Sum-rule bounds on the polarizability of the methaniminium ion

The methaniminium ion, H₂CNH₂⁺, has the twofold axis z pointing from C to N, and its two ends twisted by τ from the planar (yz) form. It has C–H = 1.10 Å, C–N = 1.28 Å, N–H′ = 1.03 Å, ∠HCN = 120°, ∠H′NC = 122° and τ = 0°. Ĥ is the Coulomb Hamiltonian of 10 electrons (6 more are frozen) in 10 orbitals: 4a₁² 1b₂² 5a₁² 2b₂² 1b₁² of Hartree–Fock (RHF) in aug-cc-pVDZ, and the 5 virtual combinations spanning their coupled response to an electric field along z. Its rounded integrals define a finite-basis problem, not the continuum one. Energies are in Eh, with totals counted from E(RHF) = −94.398 Eh. The Fock levels are 4a₁ −1.170 (35% on N), 1b₂ −1.022 (48% on N), 5a₁ −0.963 (41% on C), 2b₂ −0.832, 1b₁ −0.777 (72% on N), v₁ −0.140 (73% on C), v₂ 0.054, v₃ 0.072, v₄ 0.201 and v₅ 0.236. Percentages are uncertified weights of orbitals on sets of like atoms and, below, of vectors in excitations i → a of the RHF determinant (only the largest are listed).

ψ is the lowest of 5068 ¹A₁ states (in C₂v). An excited state n, at ω above it, has strength s = |⟨n|Z|ψ⟩|², where Z sums the electrons' coordinates. Bound α_zz = 2Σs/ω in atomic units, from the sums m_k = Σsωᵏ, which are expectation values in ψ, and a sharp floor under ω. Bounds are rounded outwards. Widths are taken from the printed bounds; other table entries, intermediate steps and diagnostics use unrounded values.

Z takes ψ into 5067 excited ¹A₁ states, as 31% 1b₁ → v₁, 28% 2b₂ → v₂ and 25% 5a₁ → v₃. The lowest (88% 1b₁ → v₁) has ω ≥ Δ = 0.382. Both ψ and Δ come from an untimed diagonalization, and are then verified. The sums are m₀ = 6.45487, m₁ = 3.85041, m₂ = 2.47618 and m₃ = 1.72093. Putting every ω at Δ gives Unsöld's α_zz ≤ 2m₀/Δ = 12.910/0.382 ≈ 33.8. The mean is a₁ = m₁/m₀ = 0.59651, so by convexity α_zz ≥ 12.910/0.59651 ≈ 21.6. With the variance b₁² = m₂/m₀ − a₁² ≈ 0.02779, the worst case is a 2×2 matrix with elements a₁, b₁ and a* that has one level at Δ. That needs a* = 0.382 + 0.02779/(0.59651 − 0.382) ≈ 0.51, so α_zz ≤ 12.910/(0.59651 − 0.02779/0.5115) ≈ 23.9. From m₃ the true element is a₂ ≈ 0.7631, and 12.910/(0.59651 − 0.02779/0.7631) ≈ 23.04 is a lower bound again. In general the sums through m_2k fix k Lanczos steps, and α_zz = 2m₀/(a₁ − b₁²/(a₂ − b₂²/…)). As the derivatives of 1/ω alternate in sign, this is too low when cut off after a_k (Gauss), and too high when closed by the a* that puts a pole at Δ (Radau):
k | a_k | b_k | a* | α_zz ≥ | ≤ | width/middle
1 | 0.5965 | 0.1667 | 0.5115 | 21.6 | 23.9 | 10%
2 | 0.7631 | 0.5200 | 1.457 | 23.04 | 23.55 | 2.2%
3 | 2.061 | 0.8845 | 1.676 | 23.36 | 23.49 | 0.55%
4 | 2.422 | 1.106 | 2.024 | 23.439 | 23.473 | 0.14%
5 | 3.051 | 1.391 | 2.268 | 23.458 | 23.470 | 0.051%
6 | 3.493 | 1.605 | 2.485 | 23.4643 | 23.4680 | 0.016%

The 6 steps take 160 ms. At k = 2, Gauss puts the rounded strengths 4.670 at 0.493 and 1.785 at 0.866, and Radau 2.121 at 0.382, 4.303 at 0.694 and 0.031 at 1.741. The uncertified spectrum's main lines are 1.91 at 0.383 (88% 1b₁ → v₁), 1.51 at 0.592 (87% 2b₂ → v₂) and 2.24 at 0.702 (86% 5a₁ → v₃). Radau's pole at Δ gives 47% of its bound, and the real level 43% of α_zz. The upper side has 15% of the unrounded slack. The oscillator strengths sum to 2m₁ = 7.70, against 10 active electrons.

For comparison, coupled Hartree–Fock with all electrons and all of aug-cc-pVDZ gives α_zz = 23.3 (uncertified). At a frequency ν < 0.382, 2/ω becomes 1/(ω − ν) + 1/(ω + ν). At k = 6, the ν² coefficient of α_zz lies in [98.86, 99.21], and α_zz(ν) in:
ν | k = 1 | k = 2 | k = 6
0.11 | [22.4, 25.3] | [24.10, 24.87] | [24.7449, 24.7542]
0.23 | [25.4, 32.3] | [28.6, 31.4] | [30.923, 31.011]
0.34 | [32.0, 75.5] | [40.9, 69.8] | [62.8, 66.5]